Stark shift of propargyl azide at 60 kV/cm

Treat propargyl azide (SMILES C#CCN=[N+]=[N-]), with the dihedral C–C–N–N near 180°, as a rigid rotor with principal axes a, b and c, ignoring nuclear spin and any torsion or inversion (whose tunnelling can average away a component of a real dipole). Its calculated dipole (B3LYP/def2-SVPD) is 1.57 D along the a axis and 1.33 D along the b axis. With no angular momentum about the field, a state is a function of the field's direction n = (x, y, z) in the frame (a, b, c). In GHz, with its rounded rotational constants, a coupling of 0.5034 per D·kV/cm and L = −i n×∇ on the unit sphere,

H = 34.66 L_x² + 1.566 L_y² + 1.512 L_z² − 47.4x − 40.2y.

Bound its lowest eigenvalue E, and how well 60 kV/cm orients the dipole. All claims are about this model, not about experiment.

Bounds, including derived ones and any figure marked "at least", are rounded outwards (lower ones down, upper ones up), and the field term's minimum is rounded down. Gaps and percentages come from the printed bounds.

The field term alone gives E ≥ −62.1515. To use the kinetic energy, take Barta's bound E ≥ min Hψ/ψ with ψ = exp(k·n). The linear part of this local energy is (3.078k_x − 47.4)x + (36.172k_y − 40.2)y, when k_z = 0, and the rest is −34.66(n×k)_x² − 1.566(n×k)_y² − 1.512(n×k)_z². Cancelling the linear part, with k ≈ (15.4, 1.11, 0), proves E ≥ −415, worse than before. The better choice k = (2.4, 0.7, 0) has

Hψ/ψ ≈ −40.013x − 14.88y − 0.741x² + 5.08xy − 8.709y² − 26.004z².

Add 26.01(x² + y² + z² − 1), which is zero, and complete the squares:

25.27(x + 0.1005y − 0.7917)² + 17.05(y − 0.3185)² + 0.00644z² − 43.579.

Done in exact fractions, this gives E ≥ −43.58.

From above, k = (3.2, 0.84, 0) has |⟨n⟩| = coth 2|k| − 1/(2|k|) = 0.848874, with |k| = 3.30841, and energy (0.848874/3.30841)(1.539·3.2² + 18.086·0.84² − 47.4·3.2 − 40.2·0.84). Hence E ≤ −40.26.

For a convergent ladder, keep the spherical harmonics up to J, and within the rest replace the field term by its minimum, about −62.1515. That lowers H and leaves only shell J + 1 coupled; higher shells lie above 1.512(J + 2)(J + 3) − 62.1515. At J = 0 the coupled levels solve E = −47.4²/[3(−59.07 − E)] − 40.2²/[3(−25.98 − E)], the rest of shell 1 lies at −25.93, and the bound is the least of all these.

J | lower | Ritz (upper) | gap/|E| | time
0 | −72 | 0 | 178% | 5 ms
1 | −66 | −30 | 89% | 6 ms
2 | −57 | −38 | 47% | 6 ms
3 | −45.2 | −40.0 | 13% | 6 ms
4 | −40.401 | −40.340 | 0.15% | 7 ms
5 | −40.3700 | −40.3670 | 0.0074% | 9 ms
6 | −40.36867 | −40.36853 | 0.00035% | 10 ms
7 | −40.368607 | −40.368602 | 1.2×10⁻⁵% | 20 ms
8 | −40.368605 | −40.368604 | 2.5×10⁻⁶% | 20 ms

So the exponentials miss E by 8.0% from below and 0.27% from above, and the ladder passes them at J = 4 and J = 4. Second-order perturbation theory, −(47.4²/3.078 + 40.2²/36.172)/3 = −258, is too low by at least 210. Harmonic libration about the field, with quanta 13.71 and 43.77, gives half their sum less 62.1515, or −33.41, too high by at least 6.9. Taken alone, the dipole along a gives [−36.105, −36.104] and the dipole along b gives [−13.156, −13.155]; their sum is too low by at least 8.8.

E is concave in the field, and its slope against the relative field is −√(47.4² + 40.2²)⟨cos⟩, for the angle between dipole and field. At 59.4 and 60.6 kV/cm it is at least −39.89182 and −40.84599, against at most −40.3686 midway. So (−39.89182 + 40.3686)/0.01 ≤ √(47.4² + 40.2²)⟨cos⟩ ≤ (−40.3686 + 40.84599)/0.01, and for propargyl azide ⟨cos⟩ lies in [0.76712, 0.76811]. The last Ritz state has ⟨n⟩ = (0.815, 0.225, 0), uncertified, for a dipole along (0.763, 0.647, 0). The next eigenvalue of this H, 3.078 above E without a field, lies in [−23.51215, −23.51213] by the last row's matrices, which is 16.8564 to 16.8565 above it.

Gaps and ratios use the printed bounds unless stated. Intermediate decimals and uncertified values are each rounded from full precision. The comparisons with E use the table's best bounds, which are tighter than the worked exponentials'.